Deep tunnelling of CD₃ in methyl thiocyanate

The CD₃ group of methyl thiocyanate (SMILES CSC#N) turns about its C–S bond. In cm⁻¹, on 2π-periodic functions,

H = −2.84 d²/dφ² + V, V = 570(1 − cos 3φ)/2 − 3(1 − cos 6φ)/2.

V was fitted to MP2/def2-TZVPP energies along a relaxed scan, and F = 2.84 comes from the reduced moment of inertia; the rounded numbers define H.

The ground state, of energy E₀, has period 2π/3. The lowest level whose state gains a phase exp(2πi/3) over that angle lies higher by δ. Bound δ without subtracting two energies. All claims are about this model, not about experiment.

Bounds on E₀, δ and the integrals M and R are rounded outwards (lower ones down, upper ones up), but the tabulated q± and ψ± to the nearest. Ratios, percentages and bounds on δ come from the printed numbers.

Put θ = 3φ, let ψ be the ground state, and write M = ∫ψ² dθ and R = ∫ψ⁻² dθ over one period. Write the other state as fψ, with f(θ + 2π) = exp(2πi/3)f(θ). Then δ = min 25.56∫ψ²|f′|²/∫ψ²|f|². Over any period f changes by √3|f|, so by Cauchy–Schwarz 3|f|² ≤ R∫ψ²|f′|², and δ ≥ 76.68/(MR). Since 4·3 < 570, V rises all the way from θ = 0 to π, and ψ falls. Now try f = 1 + (exp(2πi/3) − 1)t, with t(θ) = R⁻¹∫₀^θ ψ⁻². It has |f|² = 1 − 3t(1 − t), and ψ²t ≤ θ/R up to π, so ∫ψ²|f|² ≥ M − 3π²/R and δ ≤ 76.68/(MR − 3π²).

A rough E₀ is enough. With c = cos θ, exp(2.2c) has local energy 158.2896 − 228.768c + 126.7104c² ≥ 55, which is Barta's lower bound. The state cos^8(θ/2) has ⟨c⟩ = 8/9 and energy 25.56·8²/60 + 570/18 − 3·17/(9·10) ≈ 27.26 + 31.67 − 0.57. So 55 ≤ E₀ ≤ 58.4.

Start at the barrier top with ψ = 1, ψ′ = 0, and follow ψ″ = qψ, q = (V − E₀)/25.56, into the well. By Sturm's comparison a larger q makes ψ larger. On 4 steps of 45°, use q₊ = (max V − 55)/25.56 or q₋ = (min V − 58.4)/25.56, with values of ψ± at each step's end:

θ | V | q₋ | q₊ | ψ₋ | ψ₊
180° to 135° | 570.0 to 485.0 | 16.69 | 20.15 | 12.4 | 17.0
135° to 90° | 485.0 to 282.0 | 8.748 | 16.82 | 150 | 446
90° to 45° | 282.0 to 82.0 | 0.9223 | 8.881 | 579 | 5490
45° to 0° | 82.0 to 0.0 | −2.285 | 1.055 | held | 21700

The first entries are cosh(4.085π/4) and cosh(4.489π/4). ψ₋ is held constant from the step on which it would turn down, since the true ψ keeps rising. Integrating exactly, M ≤ 2∫ψ₊² ≤ 3.06×10⁸ and R ≤ 2∫ψ₋⁻² ≤ 0.490, which already proves δ ≥ 5.11×10⁻⁷ cm⁻¹. The table refines the steps, and its starred rows use 58.165 ≤ E₀ ≤ 58.167, from 11 plane waves and a Schur complement.

steps | M | R | δ | upper/lower | time
4 | [747000, 3.06×10⁸] | [0.445, 0.490] | [5.11×10⁻⁷, 0.000231] | 450 | 1 ms
20 | [1.20×10⁷, 4.30×10⁷] | [0.4464, 0.4506] | [3.95×10⁻⁶, 1.44×10⁻⁵] | 3.6 | 2 ms
100 | [1.93×10⁷, 2.75×10⁷] | [0.4469, 0.4490] | [6.21×10⁻⁶, 8.90×10⁻⁶] | 1.43 | 8 ms
500 | [2.11×10⁷, 2.51×10⁷] | [0.4471, 0.4488] | [6.80×10⁻⁶, 8.13×10⁻⁶] | 1.20 | 40 ms
2500 | [2.15×10⁷, 2.47×10⁷] | [0.4471, 0.4487] | [6.91×10⁻⁶, 7.98×10⁻⁶] | 1.15 | 200 ms
2500* | [2.177×10⁷, 2.198×10⁷] | [0.448554, 0.448574] | [7.777×10⁻⁶, 7.853×10⁻⁶] | 1.0098 | 200 ms
20000* | [2.1859×10⁷, 2.1887×10⁷] | [0.4485626, 0.4485659] | [7.810×10⁻⁶, 7.821×10⁻⁶] | 1.0014 | 1.5 s

At 2500 steps the rough E₀ accounts for 93% of ln(upper/lower). In the end E₀ is known to 0.002 cm⁻¹ and δ to 1.1×10⁻⁸, or 0.14% of itself; subtraction would need both levels to 10 digits (uncertified, it gives 7.8154×10⁻⁶). Half a tunnelling period of the CD₃ group in methyl thiocyanate is about 2.1×10⁻⁶ s. Mathieu's deep-well formula 153.36·√(2/π)·s^(3/4)·exp(−4√s), with s = 570/25.56 ≈ 22.3005 and the term −3(1 − cos 6φ)/2 ignored, gives 7.86×10⁻⁶, or 1.01 times the lower bound.

Gaps and ratios use the printed bounds unless stated. Intermediate decimals and uncertified values are each rounded from full precision. The final bounds are the row with 20000 steps, and the worked staircase is the first row.